The magnetization curve of the spin-1 Heisenberg double comb

Each cell n ∈ ℤ has spins aₙ, bₙ and cₙ of length 1 (ħ = 1), and

H = H₀ − h Sᶻ_total, with H₀ = Σₙ [bₙ·bₙ₊₁ + 0.25 (aₙ·bₙ + bₙ·cₙ)].

Bound M, the ground state's Sᶻ per cell, for h ≥ 0.

Bounds on energies, M and h are rounded outwards (lower ones down, upper ones up). Widths come from the printed bounds.

Let e(h) be the ground-state energy per cell. At h = 3.2, the translates of

K = b₁·b₂ + 0.25 a₂·b₂ + 0.25 b₁·c₁ − 3.2 aᶻ₂ − 1.6 bᶻ₁ − 1.6 bᶻ₂ − 3.2 cᶻ₁

add up to H. The lowest sectors of K begin at −6.172 for total Sᶻ = 1 (16 states), −8.430 for 2 (10), −8.7673 for 3 (4) and −8.1 for 4 (1). So e(3.2) ≥ −8.768.

Below, L ≤ e comes in the same way from clusters of up to seven spins, with optimized weights. These are separate certificates, which are not printed, and L(3.2) = −8.548 improves on the bound from K. A matrix-product state with ⟨H₀⟩ ≤ ε and magnetization m (both rounded safely) gives e ≤ U = ε − hm, rounded up. Reversing all spins shows that M ≥ 0 for h > 0. A ground state at h is a trial state at h′, so (h′ − h)M ≤ U(h) − L(h′), and the best h′ on each side gives the last column. A cluster certificate proves M = 3 for h > 4.530.

h | ε | m | U | L | proved M
0 | −1.8237 | 0 | −1.8237 | −1.916 | within ±1.49
0.4 | −1.5823 | 1.7719 | −2.291 | −2.418 | 0.93 to 2.13
0.8 | −1.4582 | 2 | −3.0582 | −3.183 | 1.60 to 2.24
1.2 | −1.3926 | 2.0598 | −3.8643 | −3.994 | 1.80 to 2.34
1.6 | −1.2597 | 2.1549 | −4.7075 | −4.846 | 1.90 to 2.41
2 | −1.0929 | 2.2475 | −5.5879 | −5.739 | 2.00 to 2.47
2.4 | −0.8823 | 2.3432 | −6.5059 | −6.669 | 2.09 to 2.56
2.8 | −0.6198 | 2.4441 | −7.4632 | −7.601 | 2.18 to 2.68
3.2 | −0.3044 | 2.5492 | −8.4618 | −8.548 | 2.26 to 2.74
3.6 | 0.0491 | 2.6532 | −9.5024 | −9.611 | 2.38 to 2.81
4 | 0.4396 | 2.7559 | −10.584 | −10.677 | 2.54 to 2.90
4.4 | 0.9829 | 2.8847 | −11.7097 | −11.744 | 2.63 to 2.98
4.8 | 1.5 | 3 | −12.9 | −12.9 | 3

The trial magnetization rises at every step of this grid until it saturates.

At h = 2.4, the rows 1.2 and 3.2 give (−3.994 + 6.5059)/1.2 ≤ M ≤ (−6.5059 + 8.548)/0.8. That interval depends on the cluster (a run of sites in the order a₁, b₁, c₁, a₂, …) as follows.

best of up to three clusters of each length, by the sum of both L | L(1.2) | L(3.2) | M(2.4) | width, as a part of saturation | time
b₁…b₂ | −4.448 | −8.768 | 1.71 to 2.83 | 37% | 0.03 s
a₁…b₂ | −4.442 | −8.766 | 1.71 to 2.83 | 37% | 0.04 s
a₁…c₂ | −4.435 | −8.765 | 1.72 to 2.83 | 37% | 0.08 s
first table (up to 7 spins) | −3.994 | −8.548 | 2.09 to 2.56 | 16% | 0.2 s

The rounded table can't prove an exactly flat plateau, but it limits how wide one can be. A state of magnetization M has ⟨H₀⟩ ≥ L + hM for every row of the first table. To be a ground state it must lie at or below every trial energy, which is possible only between the fields listed here for chosen values of M.

M | ⟨H₀⟩ ≥ | lowest h | highest h
0 | −1.916 | 0 | (−1.5823 + 1.916)/1.7719 ≤ 0.19
1 | −1.916 | 0 | (−1.5823 + 1.916)/(1.7719 − 1) ≤ 0.44
2 | −1.583 | (−1.583 + 1.8237)/2 ≥ 0.12 | (−1.0929 + 1.583)/(2.2475 − 2) ≤ 1.99